A Delsarte–Yudin test of 3 mutually unbiased real bases in dimension 64 as a ground state of 1/r⁶ on ℝP⁶³

N = 192 undirected axes in ℝ⁶⁴ act as classical particles. Two at an angle θ have the distance r = sin θ. The energy E sums 1/r⁶ over all 18336 pairs, and E₀ is its minimum. The candidate is 3 of the 33 mutually unbiased bases that are known to exist here.

Bounds are rounded outwards (lower ones down, upper ones up). Unlike other decimals, differences from a bound (also as percentages) use its printed value.

A vector is orthogonal to the 63 others of its basis, and has squared overlap 1/64 with the 128 in other bases.

With t = cos²θ, a pair has f(t) = 1/(1 − t)³. The zonal polynomials of ℝP⁶³ are P₁ = (64t − 1)/63, P₂ = (1496t² − 132t + 1)/1365, P₃ = (22848t³ − 4760t² + 204t − 1)/18291, … Decimals are calculated from unrounded values, and then rounded.
t | partners n | f | P₁ | P₂ | P₃
0 | 63 | 1 | −1/63 | 1/1365 | −1/18291
1/64 | 128 | 262144/250047 | 0 | −17/33280 | 217/3567616
So E/N = ½ Σ n f = 49307393/500094. The candidate's structure factors S_k = 1 + Σ n P_k are S₁ = 0, S₂ = 51/52, S₃ = 27993/27872, so it's a 1-design. Any configuration's S_k are sums of squares, and for h = Σ c_k P_k,
2E/N = 192c₀ − h(1) + Σ n (f − h) + Σ_(k≥1) c_k S_k.
A bound needs h ≤ f and c₁, c₂, … ≥ 0.

Interpolating f at its own 0, 1/64, 1/64 gives Newton coefficients 1, 774208/250047, 6.323815, and h = 29209/27783 + 3.49987 P₁ + 5.770059 P₂. It proves E₀/N ≥ 95.766, and misses the candidate by (c₂S₂)/2 ≈ 2.83.

With S₁ = 0 the 191 partners have the mean t = 2/191, so Jensen's inequality suggests a tangent nearby. At t = 1/96, f = 884736/857375 and f′ = 3.128324, so the tangent is h = 1.048206 + 3.079444 P₁. The slack f − h = (9216/81450625)(t − 1/96)²(54913 − 73536t + 27648t²)/(1 − t)³ is nonnegative on [0, 1). Hence E₀/N ≥ (192c₀ − h(1))/2 ≈ (192 × 1.048206 − 4.12765)/2, and
98.5639 ≤ E₀/N ≤ 98.5963.

These bounds differ by 0.0324, which is 1.8% of the 1.85 saved over random positions. Of the slack, 65.7% comes from t = 0 and 34.3% from t = 1/64.